Nine strictly correlated electrons in a dome-shaped cloud with a Gaussian core

In continuous three-dimensional space, nine electrons have a density ρ that is the sum of a part ∝ exp(−r²), holding 4, and a part ∝ (1 − r²/16) for r < 4, holding 5. Pairs at distance d repel with w = 1/d. V is the least mean repulsion of any plan, a joint distribution of the 9 positions with density ρ.

Bounds on V are rounded outwards (lower ones down, upper ones up), and percentages come from the printed numbers unless stated otherwise.

A first bound uses only ∫r²ρ = 4·1.5 + 5·(48/7) = 282/7. As Σ_{i<j} d² = 9Σ|r_i|² − |Σr_i|², the mean d² of the 36 pairs is at most (1/4)·(282/7) ≈ 10.1, and since w is falling and convex in d², V is at least 36 times w at that d²: V ≥ 11.3.

Upper bounds. The mean number N(r) within r is 1, 2, … at r = 0.751, 1.03, 1.29, 1.58, 1.94, 2.37, 2.79, 3.23. Cut ρ into 1800 thin shells of equal weight, deal them into 200 equally likely configurations, optimize each one's angles and rotate it at random. Placing electrons at N(r) = t, 1 + t, 2 + t, … for 0 < t < 1 gives V ≤ 13.9948, the zigzag t, 2 − t, 2 + t, 4 − t, 4 + t, … gives 13.9401, and annealing the deal gives 13.9316 (6 s).

Lower bounds. Suppose w ≥ g = u(r) + u(r′) + Σ_{l≤L} K_l(r, r′) P_l(cos θ) at all radii and mutual angles θ, where each kernel K_l is positive semidefinite. Summed over all pairs and self-pairs, its term is a sum of squared multipole moments, which average at least those of ρ (zero for l > 0). So V ≥ 8∫ρu + ½∬ρρK₀ − ½Σ∫ρK_l(r, r). A semidefinite program finds g in 18 radial splines, and interval arithmetic checks it everywhere, lowering it slightly where needed. Gaps to the best plan are relative to its repulsion:
L | unknowns | V ≥ | gap | time | g at r = r′ = 1.7
0 | 171 | 10.8624 | 22% | 5 s | 0.294
1 | 342 | 13.5521 | 2.7% | 7 s | 0.413 + 0.165 cos θ
2 | 513 | 13.8693 | 0.45% | 7 s | 0.446 + 0.214 cos θ + 0.061 P₂
3 | 684 | 13.9043 | 0.20% | 8 s | 0.462 + 0.240 cos θ + 0.092 P₂ + 0.020 P₃
4 | 855 | no gain | 0.20% | 8 s | 0.462 + 0.241 cos θ + 0.092 P₂ + 0.020 P₃
Terms of g under 0.0005 in size are left out.

So 13.9043 ≤ V ≤ 13.9316. What follows is uncertified. In the best plan, multipole fluctuations account for 15% of the unrounded gap (l = 1), 15% (l = 2) and 18% (l = 3). The rest is any other l, w − g on the plan's pairs, and discretization.

The bound's derivative approximates the Kantorovich potential v = δV/δρ; a trap −v would balance the repulsion. The last three columns are averages over the best plan, for an electron at r and for the count within r:
r | N(r) | ρ | v − v(3.7) | r² × outward force | distance to nearest neighbour | count's variance
0.41 | 0.20 | 0.65 | 2.89 | 0.12 | 1.3 | 0.16
0.61 | 0.59 | 0.54 | 2.71 | 0.36 | 1.3 | 0.24
0.89 | 1.48 | 0.37 | 2.40 | 0.91 | 1.3 | 0.25
1.1 | 2.29 | 0.26 | 2.16 | 1.44 | 1.5 | 0.57
1.3 | 3.06 | 0.17 | 1.92 | 1.99 | 1.5 | 0.76
1.6 | 4.07 | 0.095 | 1.57 | 2.82 | 1.6 | 0.14
1.9 | 4.90 | 0.056 | 1.26 | 3.61 | 1.8 | 0.79
2.3 | 5.85 | 0.035 | 0.888 | 4.49 | 2.1 | 0.46
2.7 | 6.78 | 0.026 | 0.579 | 5.21 | 2.3 | 0.17
3 | 7.49 | 0.020 | 0.379 | 5.69 | 2.5 | 0.58
3.4 | 8.35 | 0.013 | 0.150 | 6.17 | 2.7 | 0.67
3.7 | 8.81 | 0.0067 | 0 | 6.44 | 3.1 | 0.31

How closely the rounded series for g follow w at r = r′ = 1.7:
θ | w | L = 1 | L = 2 | L = 4
15° | 2.253 | 0.572 | 0.708 | 0.794
30° | 1.136 | 0.556 | 0.669 | 0.735
45° | 0.769 | 0.530 | 0.613 | 0.652
60° | 0.588 | 0.496 | 0.545 | 0.562
75° | 0.483 | 0.456 | 0.477 | 0.481
90° | 0.416 | 0.413 | 0.416 | 0.416
105° | 0.371 | 0.370 | 0.366 | 0.370
120° | 0.340 | 0.331 | 0.331 | 0.339
150° | 0.304 | 0.270 | 0.299 | 0.304
180° | 0.294 | 0.248 | 0.293 | 0.293

Each program's dual is a relaxed pair distribution. In any plan 9 + 2⟨Σ_{i<j} P_l(cos θ)⟩ is a mean square, but these distributions need to keep it nonnegative only for l ≤ L:
l | L = 1 | L = 2 | L = 4 | plan
1 | 0.3 | 0.04 | 0.02 | 0.05
2 | −23 | 1.9 | 1.6 | 1.7
3 | 20 | −9 | 1.4 | 2.7
4 | 28 | 33 | 15 | 20
5 | −2.5 | −3.0 | 17 | 5
6 | −0.7 | 19 | 2.1 | 14

Some of the plan's configurations, as radii and angles from the outermost, with their repulsion before rounding:
3.7 at 0°, 3.6 at 96°, 2.4 at 126°, 1.7 at 127°, 1.6 at 126°, 1.5 at 62°, 1.5 at 61°, 1.0 at 53°, 0.32 at 137°: repulsion 13.8
3.4 at 0°, 3.3 at 90°, 2.6 at 153°, 1.8 at 73°, 1.8 at 72°, 1.4 at 116°, 1.4 at 115°, 0.89 at 30°, 0.47 at 125°: repulsion 13.9
3.3 at 0°, 3.1 at 87°, 2.7 at 161°, 2.0 at 78°, 1.9 at 75°, 1.4 at 114°, 1.2 at 111°, 0.82 at 22°, 0.57 at 124°: repulsion 14.0
3.2 at 0°, 3.0 at 84°, 2.7 at 168°, 2.1 at 78°, 2.0 at 78°, 1.3 at 111°, 1.2 at 110°, 0.78 at 15°, 0.65 at 125°: repulsion 14.0
3.0 at 0°, 2.8 at 180°, 2.5 at 80°, 2.4 at 80°, 2.3 at 81°, 1.1 at 110°, 0.99 at 114°, 0.98 at 115°, 0.72 at 0°: repulsion 14.0